Ground-state bootstrap of coupled anharmonic modes

On the whole of ℝ², with ħ = 1, H = ½(p_x² + p_y²) + V and
  V = 0.1x⁴ + 0.5y⁴ + 2x²y² + 2xy³.
Bound the ground energy E₀ on both sides.

Bounds, including derived ones, are rounded outwards (lower ones down, upper ones up). Widths, growth factors and percentages come from the printed numbers, and keep two significant digits.

The ground state is invariant under (x, y) → (−x, −y). The partial derivatives of V are
  V_x = 0.4x³ + 4xy² + 2y³
  V_y = 4x²y + 6xy² + 2y³
Stationarity, ⟨[H, O]⟩ = 0, gives
  O = xp_x: ⟨p_x²⟩ = 0.4⟨x⁴⟩ + 4⟨x²y²⟩ + 2⟨xy³⟩
  O = yp_y: ⟨p_y²⟩ = 4⟨x²y²⟩ + 6⟨xy³⟩ + 2⟨y⁴⟩
  O = xp_y − yp_x: 3.6⟨x³y⟩ + 6⟨x²y²⟩ − 2⟨xy³⟩ − 2⟨y⁴⟩ = 0
So E₀ = ⟨ε⟩, with ε = 0.3x⁴ + 6x²y² + 6xy³ + 1.5y⁴.

Every state has ⟨O†O⟩ ≥ 0, and the ground state also has ⟨O†[H, O]⟩ ≥ 0, as O cannot lower its energy. For O = ∂_x + W, with a polynomial W, these are ⟨P⟩ ≥ 0 and ⟨N⟩ ≥ 0, where
  P = xV_x + W² − W_x, N = ½V_xx − 2WV_x + 0.5|∇W|², and likewise in the other variables.

From below:
  O = ∂_x + 0.6x + 0.3y: P₁ = 0.4x⁴ + 4x²y² + 2xy³ + 0.36x² + 0.36xy + 0.09y² − 0.6
  O = ∂_y + 0.3x + 0.5y: P₂ = 4x²y² + 6xy³ + 2y⁴ + 0.09x² + 0.3xy + 0.25y² − 0.5
  ε − 0.5P₁ − 0.5P₂ = 0.1x⁴ + 2x²y² + 2xy³ + 0.5y⁴ − 0.225x² − 0.33xy − 0.17y² + 0.55
This equals 0.36 + vᵀGv, where the positive pivots of G's Gaussian elimination show that it is a sum of squares:
  v = (y², xy, x², 1), G = [0.5, 1, −0.002, −0.085; 1, 2.004, 0, −0.165; −0.002, 0, 0.1, −0.1125; −0.085, −0.165, −0.1125, 0.19], pivots ≈ 0.50, 0.0040, 0.096, 0.025
Hence E₀ ≥ 0.36.

From above:
  O = ∂_x + 6x − 0.334y: N₃ = −4.8x⁴ + 0.2672x³y − 48x²y² − 21.328xy³ + 1.336y⁴ + 0.6x² + 2y² + 18.055778
  O = ∂_y − 0.334x + 3.72y: N₄ = 2.672x³y − 25.752x²y² − 43.304xy³ − 14.88y⁴ + 2x² + 6xy + 3y² + 6.974978
  −ε − 0.081N₃ − 0.14N₄ = 0.0888x⁴ − 0.3957232x³y + 1.49328x²y² + 1.790128xy³ + 0.474984y⁴ − 0.3286x² − 0.84xy − 0.582y² − 2.439014938
This equals −4.5 + vᵀGv:
  v = (y², xy, x², 1), G = [0.474984, 0.895064, −0.106, −0.291; 0.895064, 1.70528, −0.1978616, −0.42; −0.106, −0.1978616, 0.0888, −0.1643; −0.291, −0.42, −0.1643, 2.060985062], pivots ≈ 0.47, 0.019, 0.065, 0.094
Hence E₀ ≤ 4.5.

Give weight 1 to x and y and weight 2 to each momentum. Both conditions, for all O up to a total weight, and stationarity, for products of two such O, form a semidefinite program in the moments. Its least and greatest ⟨H⟩ bound E₀, and its duals are checked exactly. The width between the bounds is relative to the zero-point energy, E₀ − min V ≈ 1.01.

constraints | free moments | lower | upper | width | seconds
⟨V⟩ with position moments only | 8 | −0.0001 | none | — | 0.02
weight 2, without ⟨O†[H, O]⟩ ≥ 0 | 7 | 0.404 | none | — | 0.02
weight 2 (8 operators) | 7 | 0.404 | 3.128 | 2.7 | 0.05
weight 3 (16 operators) | 15 | 1.0013 | 1.122 | 0.12 | 0.07
weight 4 (30 operators) | 24 | 1.00985 | 1.0134 | 0.0035 | 0.2
weight 5 (50 operators) | 39 | 1.0100613 | 1.010090 | 2.8×10⁻⁵ | 0.6
weight 6 (80 operators) | 55 | 1.01006364 | 1.01006393 | 2.9×10⁻⁷ | 2

Trial states give E₀ ≤ 1.144 (Hartree product) and E₀ ≤ 1.01006369 (44 oscillator states a variable). The bootstrap's upper bound passes the first at weight 3.

With constraints left out at weight 4, each bound's distance from the opposite end of the best interval, [1.01006364, 1.01006369], grows by the factor in brackets:

restriction | lower | upper
momenta appear in no product | 0.994 (×75) | 2.761 (×520)
no product of two momenta | 1.0079 (×10) | 1.0155 (×1.6)
no O above weight 2 mixes variables | 0.815 (×910) | 1.726 (×210)
no O of weight 4 acts on x | 1.0042 (×27) | 1.098 (×26)
no O of weight 4 acts on y | 1.0024 (×36) | 1.102 (×28)

The same constraints bound other means. The further columns are uncertified.

mean of | certified at weight 4 | a loose optimum at weight 2, without ⟨O†[H, O]⟩ ≥ 0 | Hartree product state
x² | [0.4603, 0.4667] | 1.113 | 0.40
y² | [0.4266, 0.4326] | 1.44 | 0.28
xy | [−0.1535, −0.1492] | −0.65 | 0 within 10⁻⁴
x⁴ | [0.5894, 0.5978] | 1.238 | 0.46
p_x² | [0.6486, 0.6515] | 0.30 | 0.63

The loose optimum has ⟨x⁴⟩/⟨x²⟩² = 1.00, as if |x| took a single value, while the true ratio is in [2.70, 2.83]. O = x − 0.88y − 0.04x³ + 0.14x²y + 0.05xy² has zero mean, ⟨O[H, O]⟩ ≤ 0.7868 and ⟨O²⟩ ≥ 0.9473, so E₁ − E₀ ≤ 0.831 (diagonalization gives 0.816). A Gaussian with variances 0.4 and 0.28 gives E₀ ≤ 1.149, above the best upper bound by 14% of the zero-point energy.